Bottom of the lowest band, from local energies, in a tetragonal lattice with space group P4₁2₁2

A particle in the infinite continuum has H = −∇² + V, where

V = 0.2 C₁ + 0.3 C₂
C₁ = sin x cos z + sin x sin z + sin y cos z − sin y sin z
C₂ = cos x cos 2z + cos y cos 2z

The coordinates are the phases bᵢ·r of the cell's reciprocal basis, so ∇² = ∂x² + ∂y² + 0.25∂z², with energies in units of ħ²b₁²/2m. Reciprocal vectors G = (h, j, l) have integer entries, and |G|² = h² + j² + 0.25l². Bound the least energy E₀, which is measured from V's mean.

Bounds are rounded outwards (lower ones down, upper ones up). Percentages come from the printed numbers.

Term by term V ≥ −(0.2×4 + 0.3×2) = −1.4, and subdividing the cell proves V ≥ v = −0.722. To improve on E₀ ≥ −0.722, write H = (∇ + ∇S)†·(∇ + ∇S) + ε, with S real and periodic. Here ε = V + ∇²S − |∇S|² is the local energy of exp(−S). The first term is nonnegative and annihilates exp(−S), so min ε ≤ E₀ ≤ max ε (Barta).

Build S from C₁ and C₂. Each symmetrized wave C below has −∇²C = tC, so its coefficient in ∇Cᵢ·∇Cⱼ is that in CᵢCⱼ times (tᵢ + tⱼ − t)/2.

wave | t | size at most
C₁ | 1.25 | 4
C₂ | 2 | 2
C₃ = cos x cos y | 2 | 1
C₄ = sin(x + y) cos z − sin(x − y) sin z | 2.25 | 2
C₅ = sin x sin y cos 2z | 3 | 1
C₆ = cos 2x + cos 2y | 4 | 2
C₇ = cos 4z | 4 | 1
C₈ = sin 2x cos z − sin 2x sin z + sin 2y cos z + sin 2y sin z | 4.25 | 4
C₉ = sin(x + y) cos 3z + sin(x − y) sin 3z | 4.25 | 2
C₁₀ = cos 2x sin 2z − cos 2y sin 2z | 5 | 2
C₁₁ = cos x cos y cos 4z | 6 | 1
C₁₂ = sin 2x cos 3z + sin 2x sin 3z + sin 2y cos 3z − sin 2y sin 3z | 6.25 | 4
C₁₃ = cos 2x cos 4z + cos 2y cos 4z | 8 | 2

C₁² = 1 + 2 C₅ − (1/2) C₆ − (1/2) C₁₀, so |∇C₁|² = 5/4 − (1/2) C₅ + (3/8) C₆ + (5/8) C₁₀
C₁C₂ = (1/2) C₄ + (1/4) C₈ + (1/2) C₉ + (1/4) C₁₂, so ∇C₁·∇C₂ = (1/4) C₄ − (1/8) C₈ − (1/4) C₉ − (3/8) C₁₂
C₂² = 1/2 + C₃ + (1/4) C₆ + (1/2) C₇ + C₁₁ + (1/4) C₁₃, so |∇C₂|² = 1 + C₃ − C₁₁ − (1/2) C₁₃

For S = s₁C₁ + s₂C₂, ε has mean −1.25 s₁² − s₂², and its terms include C₁ times 0.2 − 1.25 s₁ and C₂ times 0.3 − 2 s₂.

The coefficients 0.16 and 0.15 would make ∇²S cancel V. Taking just that, S = 0.16 C₁ + 0.15 C₂ gives
ε = −0.0545 − 0.0225 C₃ − 0.012 C₄ + 0.0128 C₅ − 0.0096 C₆ + 0.006 C₈ + 0.012 C₉ − 0.016 C₁₀ + 0.0225 C₁₁ + 0.018 C₁₂ + 0.01125 C₁₃.
The waves add up to at most 0.27550 in size, so E₀ ≥ −0.3300.

Tuned for the true minimum, S = 0.13 C₁ + 0.14 C₂ gives
ε = −0.040725 + 0.0375 C₁ + 0.02 C₂ − 0.0196 C₃ − 0.0091 C₄ + 0.00845 C₅ − 0.0063375 C₆ + 0.00455 C₈ + 0.0091 C₉ − 0.0105625 C₁₀ + 0.0196 C₁₁ + 0.01365 C₁₂ + 0.0098 C₁₃.
Subdivision proves −0.1396 ≤ ε ≤ 0.083 everywhere.

Since min ε is concave in S, it can be maximized numerically, and then proved by subdivision. The listed waves join S in order of their terms' sizes in the last ε above. The shortfall is measured from the upper end of −0.05376 ≤ E₀ ≤ −0.05375, which Ritz's method and a Schur complement give in 571 fully symmetric functions (the ground state is positive, so it has that symmetry).

waves in S | rounded coefficients of C₁, C₂ | E₀ ≥ | relative shortfall | time
C₁ and C₂ | 0.13, 0.14 | −0.1388 | 158% | 84 ms
+ C₁₀, C₁₂ | 0.13, 0.14 | −0.1240 | 131% | 0.2 s
+ C₃, C₁₁, C₁₃ | 0.15, 0.15 | −0.0796 | 48% | 0.6 s
+ C₄, C₅, C₆, C₇, C₈, C₉ | 0.16, 0.15 | −0.0612 | 14% | 5.1 s
+ 13 more from the previous row's ε | 0.16, 0.15 | −0.0571 | 6.2% | 1.1 s

The dual of the first row minimizes the energy over densities subject only to the uncertainty relation ⟨−∇²⟩ ≥ (25/64) ⟨C₁⟩²/⟨5/4 − (1/2) C₅ + (3/8) C₆ + (5/8) C₁₀⟩ and those for other mixtures of C₁ and C₂. These means are uncertified:

mean of | relaxed density | ground state
C₁ | −0.51 | −0.31
C₂ | −0.47 | −0.15
−∇² | 0.10 | 0.052

Second-order perturbation theory gives −0.2²×1/1.25 − 0.3²×(1/2)/2 ≈ −0.05450, which is provably too low, by about 1.4% of |E₀|.